Lehmann's bounds on three ¹Σ⁺ levels of LiHe₂H⁶⁺ (line, R = 2 bohr)

Two electrons move in the continuum around fixed nuclei: He(1), Li, He(2) and H lie on a line in that order, with spacing R, where R = 2. In atomic units Ĥ = h₁ + h₂ + 1/r₁₂, with h = −∇²/2 − 2/r_He(1) − 3/r_Li − 2/r_He(2) − 1/r_H. Energies omit the nuclear repulsion, 2/2 + 2·6/2 + 3/4 + 4/4 + 2/6 ≈ 9.083. The point group is C∞v, of whose rotations about the z axis only multiples of 45° are used to sort the states. In the sector ¹Σ⁺ (totally symmetric), the levels are E₀ ≤ E₁ ≤ …, with each multiplet counted once. Enclose the lowest few together.

Energy bounds are rounded outwards (lower ones and ρ down, upper ones up), and certified gaps are rounded up. Heights above E₀ and their percentages come from the printed bounds.

The states of h below −1.52 are counted by the eigenvalues above 1 of its Birman–Schwinger kernel. Expanding that in 2024 Sturmians, with a bound on the rest, shows that eigenvalue number 25 is at most 0.979, so there are only 24: 10×σ + 5×π + 2×δ. Gaussian orbitals |i⟩ approximate those, and 5×σ + 3×π more allow for correlation. Bounds on their residuals prove h ≥ Σ eᵢ|i⟩⟨i| − 1.52(1 − P), where P projects on all 35. These are the main ones used below, with their radius about the centre of charge, their mean inverse distance from each kind of centre (which shows where they sit) and their e:

orbital | √⟨r²⟩ | ⟨1/r_He(1)⟩ | ⟨1/r_Li⟩ | ⟨1/r_He(2)⟩ | ⟨1/r_H⟩ | e
1σ | 0.764 | 0.50 | 3.00 | 0.50 | 0.25 | −6.763
2σ | 1.61 | 0.29 | 0.57 | 1.94 | 0.46 | −4.529
3σ | 2.43 | 1.89 | 0.60 | 0.32 | 0.18 | −4.226
4σ | 1.8 | 0.43 | 0.81 | 0.81 | 0.45 | −2.976
5σ | 2.1 | 0.75 | 0.87 | 0.37 | 0.22 | −2.786
6σ | 3.1 | 0.27 | 0.38 | 0.71 | 0.92 | −2.488

Without repulsion a configuration has its bare energy, the sum of its e. A state with an electron outside P is only known to lie above −6.763 − 1.52 = −8.283, a ceiling on every bound from these orbitals. Bazley's projection restores part of the repulsion: by Cauchy–Schwarz, 1/r₁₂ is at least the operator that is (Q r₁₂ Q)⁻¹ on a set Q of configurations and 0 elsewhere, so that replacement lowers every level.

Alone in Q, a configuration is lifted by 1/⟨r₁₂⟩, which is less than its true ⟨1/r₁₂⟩, while the others stay at their bare energies. The lowest few are:

sector | configuration | bare | ⟨r₁₂⟩ | bare + 1/⟨r₁₂⟩ | ⟨1/r₁₂⟩
¹Σ⁺ | (1σ)² | −6.763 − 6.763 = −13.526 | 0.7334 | −12.16 | 1.87
¹Σ⁺ | 1σ 2σ | −6.763 − 4.529 = −11.292 | 2.004 | −10.79 | 0.580
¹Σ⁺ | 1σ 3σ | −6.763 − 4.226 = −10.989 | 1.976 | −10.48 | 0.599
¹Σ⁺ | 1σ 4σ | −6.763 − 2.976 = −9.739 | 1.850 | −9.20 | 0.824
¹Σ⁺ | 1σ 5σ | −6.763 − 2.786 = −9.549 | 1.776 | −8.99 | 0.811
¹Σ⁺ | 1σ 6σ | −6.763 − 2.488 = −9.251 | 3.339 | −8.95 | 0.381
¹Σ⁺ | (2σ)² | −4.529 − 4.529 = −9.058 | 1.199 | −8.22 | 1.21

That projection supplies a ρ ≤ Eₙ. Take the lowest n Ritz functions ψ of K correlated Gaussians, with upper bounds λ and residuals r = (Ĥ − λ)ψ. If their matrix of (Ĥ − x)(Ĥ − ρ) has k negative eigenvalues, then at least k levels lie between x and ρ, so Eₙ₋ₖ > x. That is Lehmann's bound. Even with half its kinetic energy, h is certified to stay above −13.9. So with T the electrons' kinetic energy and any s > 0, Ĥ + c ≥ (T + s)/2 for c = 27.8 + s/2. Dividing the product by Ĥ + c gives a weighted bound, in which (ρ + c)μ takes the place of ‖r‖² when x is near λ, for a certified μ ≥ 2⟨r|(T + s)⁻¹|r⟩. For comparison, "one by one" estimates the gap from applying that to single functions from the top down, each taking as its ρ the better of the result for the level above and Bazley's bound on it.

¹Σ⁺ has 15·16/2 (σ⊗σ) + 8·9/2 (π⊗π) + 2·3/2 (δ⊗δ) = 159 configurations. With Q made from the lowest orbitals:

orbitals | size of Q | E₀ ≥ | E₁ ≥ | E₂ ≥ | E₃ ≥
1 | 1 | −12.163 | −11.292 | −10.989 | −9.739
2 | 3 | −12.157 | −10.989 | −10.784 | −9.739
3 | 6 | −12.147 | −10.784 | −10.469 | −9.739
5 | 7 | −12.142 | −10.784 | −10.469 | −9.739
7 | 16 | −12.100 | −10.762 | −10.456 | −9.251
12 | 27 | −12.096 | −10.761 | −10.452 | −9.162
18 | 47 | −12.084 | −10.756 | −10.443 | −9.146
24 | 73 | −12.079 | −10.754 | −10.441 | −9.144
30 | 109 | −12.059 | −10.752 | −10.435 | −9.135
35 | 159 | −11.962 | −10.743 | −10.428 | −9.117

Take n = 3, ρ = −9.117, s = 10 and c = 32.8. In brackets is each Ritz value's gap to its weighted lower bound, with both rounded outwards:

K | λ₀ | λ₁ | λ₂ | seconds
12 | −11.733 (1.429) | −10.601 (2.257) | −10.311 (2.279) | 0.5
24 | −11.795 (0.198) | −10.691 (0.655) | −10.370 (0.826) | 1.2
48 | −11.804 (0.041) | −10.710 (0.116) | −10.391 (0.135) | 2.4
96 | −11.8066 (0.0047) | −10.714 (0.017) | −10.394 (0.023) | 7.9
192 | −11.80684 (0.00063) | −10.7149 (0.0018) | −10.3952 (0.0022) | 27
384 | −11.806871 (0.000049) | −10.71503 (0.00017) | −10.39530 (0.00026) | 110

At K = 384, the certified gaps compare with the estimates from the matrix's diagonal alone:

level | ‖r‖²/(ρ − λ) | unweighted gap | μ(ρ + c)/(ρ − λ) | weighted gap | one by one
E₀ | 0.515/2.689871 ≈ 0.19 | 0.20 | 5.48×10⁻⁶·23.683/2.689871 ≈ 4.8×10⁻⁵ | 0.000049 | 0.00011
E₁ | 0.460/1.59803 ≈ 0.29 | 0.29 | 1.12×10⁻⁵·23.683/1.59803 ≈ 0.00017 | 0.00017 | 0.00079
E₂ | 0.581/1.27830 ≈ 0.45 | 0.46 | 1.36×10⁻⁵·23.683/1.27830 ≈ 0.00025 | 0.00026 | 0.00025

level | leading configurations (uncertified) | best enclosure | height above E₀
E₀ | (1σ)² 95% | [−11.806920, −11.806871] | —
E₁ | 1σ 2σ 97% | [−10.71520, −10.71503] | [1.091671, 1.091890] (±0.010%)
E₂ | 1σ 3σ 97% | [−10.39556, −10.39530] | [1.411311, 1.411620] (±0.011%)